Stability against breakup of charges (−1, −1, −1, +3, −1) of masses (3, 3, 1.5, 1, 1) in a plane

Five point charges move in a continuous plane, with H = Σ pᵢ²/2mᵢ + Σᵢ<ⱼ qᵢqⱼ/rᵢⱼ and ħ = 1. Particles 1 to 5 have charges −1, −1, −1, +3, −1 and masses 3, 3, 1.5, 1, 1. E is the bottom of the spectrum, at zero total momentum, with identical particles symmetric in space. Labels such as 14 name groups of particles. Is there a bound state, and by how much?

All bounds are rounded outwards (lower ones down, upper ones up). Percentages come from the printed numbers and, except the first trial function's, are rounded down.

By the HVZ theorem the continuum starts at the lowest breakup into two fragments. A trial energy proves binding only against lower bounds on those. A fragment with no attraction counts as 0, and a pair with attraction −g/r and ν = 1/mᵢ + 1/mⱼ has −2g²/ν. Triples are bounded below by a verified local energy (Barta) or by their pairs, and quadruples by a splitting into triples. Upper bounds come from Gaussians or from their own breakups. Rounded outwards:
14, 24: g = 3, ν = 4/3, energy −13.5
34: g = 3, ν = 5/3, energy −10.8
45: g = 3, ν = 2, energy −9
124: [−24.1445, −24.0552], at least 78% below its pair 14
134, 234: [−21.2860, −21.2014], at least 57% below its pair 14
145, 245: [−19.5669, −19.4987], at least 44% below its pair 14
345: [−16.8604, −16.8141], at least 55% below its pair 34
1234: [−29.2531, −27.7234]
1245: [−27.7477, −26.5476]
1345, 2345: [−24.9661, −23.9521]

The breakups, up to symmetry, are:
fragments | their charges | energy
1234 + 5 | 0, −1 | [−29.2531, −27.7234]
1245 + 3 | 0, −1 | [−27.7477, −26.5476]
124 + 35 | +1, −2 | [−24.1445, −24.0552]
1345 + 2 | 0, −1 | [−24.9661, −23.9521]
134 + 25 | +1, −2 | [−21.2860, −21.2014]
145 + 23 | +1, −2 | [−19.5669, −19.4987]
345 + 12 | +1, −2 | [−16.8604, −16.8141]
135 + 24 | −3, +2 | −13.5
125 + 34 | −3, +2 | −10.8
123 + 45 | −3, +2 | −9
1235 + 4 | −4, +3 | 0
The threshold is in [−29.2531, −27.7234].

A first trial function is exp(−Σ aᵢⱼrᵢⱼ²), with a₁₄ = a₂₄ = 5.8, a₃₄ = 1.3, a₄₅ = 0.024 and the rest zero. Its kinetic energy is Σaν ≈ (2 × 5.8 × 4/3 + 1.3 × 5/3 + 0.024 × 2) ≈ 17.68. Each ⟨1/r⟩ is √(2π/Ω), where Ω is the pair's resistance in a network of conductances aᵢⱼ: Ω₁₂ = 0.3448, Ω₁₃ = Ω₂₃ = 0.9416, Ω₁₄ = Ω₂₄ = 0.1724, Ω₁₅ = Ω₂₅ = 41.84, Ω₃₄ = 0.7692, Ω₃₅ = 42.44, Ω₄₅ = 41.67. The potential energy is 4.269 + 2 × 2.583 − 6 × 6.037 + 2 × 0.3875 − 3 × 2.858 + 0.3848 − 3 × 0.3883 ≈ −35.37. The total, about −17.69, is 40% short of −29.2531.

Sums of such Gaussians, symmetrized and with every aᵢⱼ locally optimized as a random search adds terms, under a growing cap on their widths, give in ball arithmetic the upper bounds U. Margins are relative, and rounded down.
Gaussians | U | margin below −29.2531 | below −27.7234 (no proof) | seconds
1 | −22.09 | −24.5% | −20.4% | 0.09
4 | −26.67 | −8.84% | −3.80% | 0.4
12 | −27.52 | −5.93% | −0.734% | 1.2
35 | −27.8024 | −4.96% | 0.284% | 2.7
100 | −27.9146 | −4.58% | 0.689% | 6.3
300 | −27.9351 | −4.51% | 0.763% | 28

The best U is 0.21 below the fragments' own upper bound, but two upper bounds prove nothing. Binding stays unproved until 1234 + 5 can be shown to lie above −27.9351. A separate splitting of H into triples gives E ≥ −31.427, so the binding energy is at most 3.71.

In the last trial state (⟨1/r⟩ is rounded so as to raise the energy, and ⟨r⟩ is uncertified):
pairs | qᵢqⱼ | ⟨1/r⟩ | ⟨r⟩ | ⟨r⟩ of the pair alone
12 | +1 | 5.3683 | 0.301 | –
13, 23 | +1 | 3.8649 | 0.443 | –
14, 24 | −3 | 8.4486 | 0.239 | 0.222
15, 25 | +1 | 1.9969 | 1.05 | –
34 | −3 | 5.4749 | 0.393 | 0.278
35 | +1 | 1.6367 | 1.14 | –
45 | −3 | 2.4940 | 1.03 | 0.333